Bounds on the spin states of a ligand-bridged pair of ions of spin 1 and 3/2

The cluster has six orbitals and seven electrons, with model parameters in eV:
- ion A: orbitals d₁ and d₂ at ε = −9; U = 8, J = 1
- ligand L: orbital p at ε = 0; no interaction
- ion B: orbitals d₁, d₂ and d₃ at ε = −15; U = 8, J = 1
Each atom has Σ εᵢnᵢ + U Σ nᵢ↑nᵢ↓, plus Kanamori's (U − 5J/2)nᵢnⱼ − 2J Sᵢ·Sⱼ + J(c†ᵢ↑c†ᵢ↓cⱼ↓cⱼ↑ + h.c.) for each pair of its orbitals. The hopping −t Σσ (c†ᵢσ cⱼσ + h.c.) has t = 0.8 for A(d₁)–L(p) and B(d₁)–L(p).

E(S) is this finite model's lowest energy with total spin S, measured from −43 eV, the rounded minimum without hopping. Which spin is lowest, and how much of the Hilbert space does a proof need?

Bounds are rounded outwards (lower ones down, upper ones up, after a tiny safety margin that can shift even round values). Differences and percentages come from the printed numbers, and those marked ≤ are rounded up.

Write n(s) for an atom with n electrons and spin s. The atomic multiplets used below are
- A: 1(1/2) at −9; 2(1) at −13; 2(0) at −11; 3(1/2) at −8
- L: 0 for any filling
- B: 2(1) at −25; 2(0) at −23; 3(3/2) at −30; 3(1/2) at −27; 4(1) at −25; 4(0) at −23

Sort the states of spin S into classes by the multiplet on each atom. If a state's parts have lengths xₖ, then ⟨H⟩ ≥ Σ fₖxₖ² − 2Σ τₖₗxₖxₗ, where fₖ is class k's atomic energy and τₖₗ, for l < k, is the norm of the hopping between two classes. So this comparison matrix's lowest eigenvalue bounds E(S) from below. H also conserves the parity of the electron count in each of {A(d₁), L(p), B(d₁)}, A(d₂), B(d₂) and B(d₃), so each parity sector can have its own matrix, and E(S) is at least the least of their bounds. Numerically a lowest state lies in (even, odd, odd, odd) for S = 1/2, 3/2 and 5/2. There the matrix has 15 classes for S = 1/2, 11 classes for S = 3/2 and three classes for S = 5/2.

class | A L B | f | τ to earlier rows, S = 1/2 | τ to earlier rows, S = 3/2 | τ to earlier rows, S = 5/2 | x² at the bound, S = 1/2 | true weight
1 | 2(1) 2(0) 3(3/2) | 0 | – | – | – | 0.945 | 0.950
2 | 2(0) 2(0) 3(3/2) | 2 | no such state | – | no such state | – | –
3 | 2(1) 2(0) 3(1/2) | 3 | – | – | no such state | 0.002 | <10⁻⁵
4 | 2(0) 2(0) 3(1/2) | 5 | – | no such state | no such state | <10⁻⁵ | <10⁻⁵
5 | 2(1) 1(1/2) 4(1) | 5 | 0.800 to 1, 0.800 to 3 | 0.800 to 1, 0.800 to 3 | 0.800 to 1 | 0.027 | 0.025
6 | 3(1/2) 1(1/2) 3(3/2) | 5 | 0.800 to 1 | 0.800 to 1, 0.800 to 2 | 0.800 to 1 | 0.024 | 0.024
7 | 2(0) 1(1/2) 4(1) | 7 | 0.800 to 4 | 0.800 to 2 | no such state | 0.00002 | 0.00001
8 | 2(1) 1(1/2) 4(0) | 7 | 0.800 to 3 | 0.800 to 3 | no such state | 0.00003 | <10⁻⁵
9 | 3(1/2) 1(1/2) 3(1/2) | 8 | 0.800 to 3, 0.800 to 4 | 0.800 to 3 | no such state | 0.00007 | 0.00001
10 | 1(1/2) 2(0) 4(1) | 9 | 0.980 to 5, 0.566 to 7 | 0.980 to 5, 0.566 to 7 | no such state | 0.0003 | 0.0003
11 | 2(0) 1(1/2) 4(0) | 9 | 0.800 to 4 | no such state | no such state | <10⁻⁵ | <10⁻⁵
12 | 3(1/2) 0(0) 4(1) | 10 | 0.980 to 5, 0.924 to 6, 0.566 to 7, 0.653 to 9 | 0.980 to 5, 0.924 to 6, 0.566 to 7, 0.653 to 9 | no such state | 0.0009 | 0.0008
13 | 3(1/2) 2(0) 2(1) | 10 | 0.924 to 6, 0.653 to 9 | 0.924 to 6, 0.653 to 9 | no such state | 0.0002 | 0.0002
14 | 1(1/2) 2(0) 4(0) | 11 | 0.980 to 8, 0.566 to 11 | no such state | no such state | <10⁻⁵ | <10⁻⁵
15 | 3(1/2) 0(0) 4(0) | 12 | 0.980 to 8, 1.13 to 9, 0.566 to 11 | no such state | no such state | <10⁻⁵ | <10⁻⁵
16 | 3(1/2) 2(0) 2(0) | 12 | 1.13 to 9 | no such state | no such state | <10⁻⁵ | <10⁻⁵

With their entries unrounded, the matrices' lowest eigenvalues are at least −0.2625, −0.2704 and −0.2441. Next, keep all states below a cut in f. Alone they give an upper bound. Keeping their coupling to the rest, whose own block is replaced by floors from its comparison matrix, gives a lower bound. For S = 1/2 the cuts keep 1, 1, 27, 91 and 163 of 210 states. The last row is a verified diagonalization, and the others took 0.5 s in all.

method | E(1/2) | E(3/2) | E(5/2)
classes by charge alone | ≥ −0.5063 | ≥ −0.5069 | ≥ −0.2441
classes by multiplet | ≥ −0.2674 | ≥ −0.2820 | ≥ −0.2441
classes by multiplet and parity | ≥ −0.2625 | ≥ −0.2704 | ≥ −0.2441
cut at 1 eV | [−0.263, 0.001] | [−0.271, 0.001] | [−0.245, 0.001]
cut at 3 eV | [−0.263, 0.001] | [−0.271, 0.001] | [−0.245, 0.001]
cut at 6 eV | [−0.2619, −0.2440] | [−0.2519, −0.2440] | [−0.2441, −0.2440]
cut at 10 eV | [−0.2562, −0.2461] | [−0.2517, −0.2453] | [−0.2441, −0.2440]
cut at 16 eV | [−0.2562, −0.2561] | [−0.2517, −0.2516] | [−0.2441, −0.2440]
all states | [−0.25614, −0.25613] | [−0.25166, −0.25165] | [−0.24409, −0.24408]

For S = 1/2 the multiplet bound in the sector shown misses the last row's upper end by 0.00637 eV, or 2.5% of |E(1/2)|, which measures the gain from hopping. Making the true state's couplings between classes all negative changes nothing, so the slack comes from its parts not attaining the norms and floors. The ground state is a doublet, and the quartet is 4.47 to 4.49 meV higher. Given its upper bound, the rows down to the cut at 6 eV already exclude the other spins shown. Comparing the bounds by multiplet and parity with each other would wrongly favour S = 3/2. Successive intervals from S = 1/2 are in the ratio 1 : 1.69, where a Heisenberg coupling gives 1 : 5/3 and pure double exchange gives equal ones.

With every hopping scaled, the bound by multiplet and parity and a numerical eigenvector give these brackets.

factor | E(1/2) | E(3/2) | E(5/2) | width/|E(1/2)|
0.25 | [−0.01603, −0.01600] | [−0.01606, −0.01598] | [−0.01595, −0.01594] | ≤0.19%
0.5 | [−0.06441, −0.06401] | [−0.0650, −0.0637] | [−0.06321, −0.06320] | 0.62%
1.5 | [−0.608, −0.576] | [−0.644, −0.556] | [−0.52159, −0.52158] | 5.6%
2 | [−1.120, −1.021] | [−1.207, −0.971] | [−0.87195, −0.87194] | 9.7%